Ground state of 5 particles with the Yukawa repulsion exp(−3r)/r in a 2D harmonic trap

5 identical classical particles move in 2 dimensions, each with the energy U = ρ²/2 at distance ρ from the centre. Each of the 10 pairs adds v = exp(−3r)/r, with r the straight-line distance. Enclose the lowest energy E₀ over all configurations.

Bounds are rounded outwards (lower ones down, upper ones up). Gaps come from the printed bounds.

The tangent in r² at r = 1 gives v ≥ 0.14936 − 0.099575r² (rounded outwards). As Σ_pairs r² ≤ 5 Σρ², each particle is left with U − 0.497875ρ² ≥ 0, and E₀ ≥ 1.493. A regular 5-gon at ρ = 0.68 has the distances 0.799, 1.293. Unrounded, they give v = 0.113693, 0.0159609, with U = 0.2312, so E₀ ≤ 1.80427.

The best of 600 numerical descents (5 mirror lines), with its particles grouped by ρ, and with distances and energies from the unrounded positions:
particles | ρ | azimuths φ (°) | nearest r | ΣU | Σv within
5 | 0.681 | 0 72 144 216 288 | 0.8 | 1.15787 | 0.64640
The total, verified and rounded up, gives E₀ ≤ 1.80427.

Let K(x, x′) = Σ_m K_m(ρ, ρ′) cos m(φ − φ′). If each K_m is a positive semidefinite form in a few functions of ρ, then Σ_ij K, with i = j included, is a sum of squares. Subtracting it and sharing the one-body terms among the pairs gives E₀ ≥ 10 min [v − 2K(x, x′) + W(x) + W(x′)] with W = [U − K(x, x)]/4. With functions adapted to the trial configuration above, a semidefinite program picks K at sampled positions, and the minimum is then bounded rigorously on small cells, and far out by the growth of U. Its dual, the relaxed optimum, is a pair distribution that no configuration need have. The table gives its (uncertified) particle count and mean ρ. Gaps are relative to 5a|v′(a)| = 1.93, with a = 0.800 the median nearest distance.
functions for m = 0, 1, … | relaxed optimum | lower bound | gap | seconds
2 1 | 5 at 0.63 | 1.497 | 16% | 5.6
3 1 1 1 | 5 at 0.61 | 1.623 | 9.4% | 6.0
4 2 2 1 1 1 | 5 at 0.66 | 1.7910 | 0.69% | 7.1
5 3 3 2 2 2 1 1 | 5 at 0.68 | 1.80412 | 0.0078% | 7.7

A harmonic costs nothing on a thin ring where its own sum vanishes. On the trial's largest row, the unrounded angles give Σ_ij cos m(φ − φ′) = 0, 0, 0, 0, 25, 0, 0 for m = 1 to 7. Most of the best kernel's gap of 0.00015 is lost in passing from sampled positions to whole cells.

In all, 1.80412 ≤ E₀ ≤ 1.80427, a gap of 0.0078% against the tangent's 16%.